Bounds on the pair-binding energy of an icosahedron in the attractive Hubbard model

The 12 sites have one orbital each, and the 30 bonds are 1–2–…–7, 8–9–10–11–12, 1–6, 1–8, 1–9, 1–12, 2–6, 2–7, 2–9, 3–7, 3–9, 3–10, 4–7, 4–10, 4–11, 5–7, 5–11, 5–12, 6–12, 8–10, 8–11 and 8–12. The Hamiltonian is H = −t Σ hᵢⱼ + U Σ nᵢ↑nᵢ↓, where hᵢⱼ = Σσ (c†ᵢσ cⱼσ + h.c.) hops along a bond. Here t = −1 and U = −4, so energies are in units of |t|.

E(N) is the lowest energy of this finite lattice model with N electrons and any spin. We bound Δ = E(12) + E(10) − 2E(11).

Bounds are rounded outwards (lower ones down, upper ones up). Differences and percentages come from the printed numbers.

The one-electron levels are −2.236 (three times), −1 (five times), 2.236 (three times) and 5, so 11 free electrons leave an open shell, with five in the five orbitals at −1.

energy | N = 10 | N = 11 | N = 12 | second difference
free electrons | −17.416 | −18.416 | −19.416 | 0.000
least interaction energy | −20 | −20 | −24 | −4
best determinant found (upper bounds) | −28.230 | −30.486 | −33.690 | −0.948
Lanczos vector (upper bounds) | −30.310 | −32.030 | −35.768 | −2.018

The Lanczos vectors have spins 0, 1/2 and 0. To prove Δ < 0, a lower bound on E(11) must exceed the mean of its neighbours' upper bounds, −33.039. For each N we minimize ⟨H⟩ over moments for which ⟨A†B⟩ is a positive semidefinite matrix and ⟨A†(Σnᵢ − N)⟩ = 0, averaging over the 120 permutations of the sites that preserve H, and verify the dual solution in interval arithmetic. For N = 11 every multiplet has a member with total Sᶻ = ½, so that is fixed too. Rung 0 draws A and B from 1, cᵢσ, nᵢ, nᵢ↑nᵢ↓, cᵢ↑cᵢ↓ and the spins Sᵢ, and each later rung adds a family, all together with adjoints, spin-rotated images and i ↔ j.

rung | added | most moments | seconds | E(10) ≥ | E(11) ≥ | E(12) ≥ | Δ ≥ | Δ ≤
0 | – | 33 | 0.2 | −37.417 | −38.417 | −43.417 | −16.774 | 10.756
1 | nᵢ↓cᵢ↑ on the 12 sites | 45 | 0.2 | −32.163 | −34.521 | −37.810 | −5.913 | 2.964
2 | c†ⱼ↓cᵢ↑cᵢ↓ on the 30 bonds | 111 | 0.4 | −32.010 | −34.435 | −37.615 | −5.565 | 2.792
3 | nᵢcⱼ↑ on the 30 bonds | 214 | 1.4 | −30.875 | −33.115 | −36.333 | −3.148 | 0.152
4 | c†c and cc on all 66 pairs (the D, Q and G conditions) | 368 | 3.8 | −30.654 | −32.753 | −36.069 | −2.663 | −0.572
5 | Sᶻᵢcⱼ↑ + S⁻ᵢcⱼ↓ on the 30 bonds | 509 | 7.5 | −30.609 | −32.720 | −36.039 | −2.588 | −0.638

Rung 4 is the first to prove Δ < 0, so no chemical potential makes N = 11 the ground state. Moving one electron between two separate copies that hold 11 each lowers their total energy by 0.638 to 2.588. The last brackets on the three energies are 0.299, 0.690 and 0.271 wide, which makes that on Δ 1.950 wide, or 97% of the trial states' |Δ|.

Rung 5 gives these bounds when it is told less about the sector. With only the mean number fixed, it admits an equal mixture of 10 and 12 electrons, so no list of operators could prove Δ < 0.

rung 5 with | E(10) ≥ | E(11) ≥ | E(12) ≥ | Δ ≥ | Δ ≤
no condition on Sᶻ | −30.609 | −33.342 | −36.039 | −2.588 | 0.606
only ⟨Σnᵢ⟩ = N | −30.610 | −33.343 | −36.040 | −2.590 | 0.608

These are some of the last rung's uncertified moments, with the symmetry-averaged trial states' in brackets.

moment | N = 10 | N = 11 | N = 12
⟨n₁⟩ | 0.833 (0.833) | 0.917 (0.917) | 1.000 (1.000)
Σ⟨nᵢ↑nᵢ↓⟩ | 3.832 (3.761) | 4.119 (3.882) | 4.665 (4.582)

Around other electron numbers, rung 5 gives:

N | E(N) ≥ | E(N) ≤ | Δ ≥ | trial Δ | Δ ≤
7 | −21.464 | −20.708 | – | – | –
8 | −24.998 | −24.690 | 0.716 | 2.228 | 2.844
9 | −27.200 | −26.444 | −2.719 | −2.112 | −0.600
10 | −30.609 | −30.310 | 0.700 | 2.146 | 2.744
11 | −32.720 | −32.030 | −2.588 | −2.018 | −0.638
12 | −36.039 | −35.768 | 0.734 | 2.041 | 2.583
13 | −38.082 | −37.465 | −2.420 | −1.896 | −0.662
14 | −41.311 | −41.058 | 0.797 | 1.919 | 2.425
15 | −43.237 | −42.732 | – | – | –